Weighted clusters for the spin-1/2 Heisenberg model on the quartz net

Spins 1/2 sit on the infinite quartz net (a chiral four-coordinated net). Its 3D cell has three sites (A1 to A3), and A2(−1,−1,0) is A2 shifted by (−1,−1,0) cells. Each cell's six bonds are equivalent, with J = 1: A1–A2, A1–A2(−1,−1,0), A1–A3(0,0,1), A1–A3(0,−1,1), A2–A3, A2–A3(1,0,0).
H = Σ J Sᵢ·Sⱼ counts each bond once, with ħ = 1. Bound the ground-state energy per site, e.

Bounds are rounded outwards (lower ones down, upper ones up), and a tiny safety margin can shift even round values. Unless stated otherwise, gaps and percentages come from the printed numbers.

Let c be the mean of ⟨S·S⟩ over the bonds. Then e = 2c. Adding angular momenta shows 4c ≥ −3/2 on a four-arm star (A1, A2, A3(0,0,1), A2(−1,−1,0), A3(0,−1,1)). Multiplying by 0.5 gives e ≥ −0.7500.

Any state bounds e from above. These repeat a unit along the given cell vectors, perhaps with commuting or disjoint gates on top, so that interval arithmetic can evaluate them on the infinite lattice.
optimized unit | repeated by | e ≤
six unentangled spins | (1,0,0) (0,1,0) (0,0,2) | −0.5 + 10⁻⁶
six spins with 12 commuting gates exp(−iθSᶻSᶻ), one a bond, in local axes | (1,0,0) (0,1,0) (0,0,2) | −0.6394
one 16-site and one 2-site cluster | (2,1,0) (1,2,0) (0,0,2) | −0.5881
one 12-site cluster joined by three 4-site gates | (1,2,0) (1,1,−2) (1,0,0) | −0.6389

For Anderson's cluster bound, spread one cell's total coupling, 6 for c, over the matching terms in a cluster, to make an operator W. Averaged over its symmetry copies, ⟨W⟩ = 3e in the ground state, so e ≥ λ/3 for its lowest eigenvalue λ. The weights can be tuned, and other terms added with weights that cancel over equivalent places, since neither changes that average. These are six of 46 clusters tried with tuned weights, each the best trade-off of bound and simplicity in its size range, except IV, picked as a weaker contrast:
I, A1 with its four neighbours: A1, A2, A3(0,0,1), A2(−1,−1,0), A3(0,−1,1)
II, A1 with its four neighbours and two further sites: A1, A2(−1,−1,0), A2, A3(0,−1,1), A3(0,0,1), A2(−1,−1,1), A2(0,0,1)
III, A1 with its four neighbours and six further sites: A1, A2(−1,−1,0), A2, A3(0,−1,1), A3(0,0,1), A2(−1,−1,1), A2(0,0,1), A3(0,−1,0), A3, A1(−1,−1,0), A1(0,−1,0)
IV, an octagon with four of its 16 neighbours: A1, A2, A3(1,0,0), A2(1,0,0), A1(1,0,0), A2(0,−1,0), A1(0,−1,0), A3(0,−1,1), A3(0,−1,0), A3(1,0,1), A1(1,1,0), A2(−1,−1,0)
V, A1 with its four neighbours and eight further sites: A1, A2(−1,−1,0), A2, A3(0,−1,1), A3(0,0,1), A2(−1,−1,1), A2(0,0,1), A3(0,−1,0), A3, A1(−1,−1,0), A1(0,−1,0), A1(0,1,0), A2(−1,0,1)
VI, A1 with its four neighbours and nine further sites: A1, A2(−1,−1,0), A2, A3(0,−1,1), A3(0,0,1), A2(−1,−1,1), A2(0,0,1), A3(0,−1,0), A3, A1(−1,−1,0), A1(0,−1,0), A1(0,1,0), A1(1,1,0), A2(−1,0,1)

The table has certified lower bounds on e, with the number of free weights in brackets. The gap is from a row's best bound to the best trial state's energy, relative to that energy's magnitude, 0.6394.
cluster | sites | bonds | equal weights | tuned weights | added pair terms | added four-site terms | gap | seconds
I | 5 | 4 | −0.7501 | none free | none free | none free | 17% | <0.1
II | 7 | 6 | −0.9015 | −0.7501 (2) | −0.7501 (5) | −0.7501 (8) | 17% | <0.1
III | 11 | 10 | −0.8491 | −0.7396 (4) | −0.7225 (16) | −0.7210 (131) | 13% | 29
IV | 12 | 14 | −0.8401 | −0.8016 (3) | −0.7694 (9) | −0.7646 (70) | 20% | 3
V | 13 | 12 | −0.7971 | −0.7237 (11) | −0.6917 (59)* | not run | 8.2% | 29
VI | 14 | 13 | −0.7792 | −0.7191 (12) | −0.6906 (72) | not run | 8.0% | 35
A * marks a search that stopped early. On VI, tuned weights close 43% of the gap from −0.7792 and added pair terms 20%. The 11 sites of III beat the 12 of IV by 0.0436.

Number the sites of VI from 1 to 14. Each row's terms share its weight evenly.
for | terms | equal weight | mean in a ground state of that W | tuned weight
c | 1–2 | 6/13 | −0.281 | 0.91
c | 1–3 | 6/13 | −0.281 | 0.91
c | 1–4 | 6/13 | −0.281 | 0.91
c | 1–5 | 6/13 | −0.269 | 1.21
c | 2–8 | 6/13 | −0.461 | 0.15
c | 2–10 | 6/13 | −0.461 | 0.16
c | 3–9 | 6/13 | −0.461 | 0.15
c | 3–13 | 6/13 | −0.461 | 0.15
c | 4–6 | 6/13 | −0.461 | 0.16
c | 4–11 | 6/13 | −0.461 | 0.15
c | 5–7 | 6/13 | −0.396 | 0.38
c | 5–12 | 6/13 | −0.396 | 0.38
c | 5–14 | 6/13 | −0.396 | 0.38
Equal weights let c be −0.461 on 4–6 but −0.269 on the equivalent 1–5. Tuning gives these two terms the weights 0.16 and 1.2, and both means become −0.359 in a mixture of the tuned W's lowest states. For total Sᶻ = 1, 2, 3, 4, 5, W's lowest levels are −2.1571, −2.1571, −2.1571, −1.8955, −1.5844, and no other sector goes below the least of them. With these rounded weights, interval Cholesky factorization proves W ≥ −2.1572, so e ≥ −0.7191.

That optimum still tells apart operators that the lattice makes equivalent. Added terms equalize the sets (a), (b) and (c) in turn, each the best of up to four tried, using 24 of the 60 further free weights.
set | added terms | mean just before its turn | weight
(a) | S·S on 1–6 | 0.184 | −0.295
(a) | S·S on 1–7 | 0.200 | 0.064
(a) | S·S on 1–8 | 0.184 | −0.248
(a) | S·S on 1–9 | 0.184 | −0.281
(a) | S·S on 2–4 | 0.221 | 0.331
(a) | S·S on 3–5 | 0.208 | 0.049
(a) | S·S on 6–10 | 0.235 | 0.086
(a) | S·S on 7–13 | 0.231 | 0.015
(a) | S·S on 8–11 | 0.235 | 0.07
(a) | S·S on 9–12 | 0.231 | 0.008
(a) | S·S on 12–14 | 0.250 | 0.201
(b) | S·S on 1–10 | 0.173 | −0.214
(b) | S·S on 1–11 | 0.173 | −0.291
(b) | S·S on 1–12 | 0.199 | 0.07
(b) | S·S on 1–13 | 0.186 | −0.251
(b) | S·S on 2–3 | 0.224 | 0.364
(b) | S·S on 4–5 | 0.206 | 0.071
(b) | S·S on 6–7 | 0.229 | 0.003
(b) | S·S on 7–14 | 0.232 | 0.198
(b) | S·S on 8–9 | 0.240 | 0.05
(c) | S·S on 1–14 | 0.213 | −0.127
(c) | S·S on 2–5 | 0.218 | −0.463
(c) | S·S on 3–4 | 0.239 | 0.284
(c) | S·S on 6–11 | 0.246 | 0.036
(c) | S·S on 7–12 | 0.250 | 0.161
(c) | S·S on 8–10 | 0.245 | 0.038
(c) | S·S on 9–13 | 0.247 | 0.071
The 13 earlier weights are now 0.956, 0.889, 0.874, 1.375, 0.1, 0.104, 0.024, 0.028, 0.015, 0.018, 0.546, 0.548, 0.523. With this rounding, W ≥ −2.0986, so e ≥ −0.6996, a gain of 0.0195. With unrounded weights, the three steps bring 45%, 36% and 19% of the gain. The table's −0.6906 comes from a separate certificate, with all 72 free weights tuned to seven decimals.

The best lower bound is the table's entry for VI with added pair terms, whose certificate isn't printed. So −0.6906 ≤ e ≤ −0.6394, which is 0.1394 to 0.1906 below the unentangled state's −0.5. Quantum Monte Carlo on 1152 sites at temperature 1/40 gives an uncertified −0.6549 ± 0.0001, 70% of the way from the lower bound to the upper.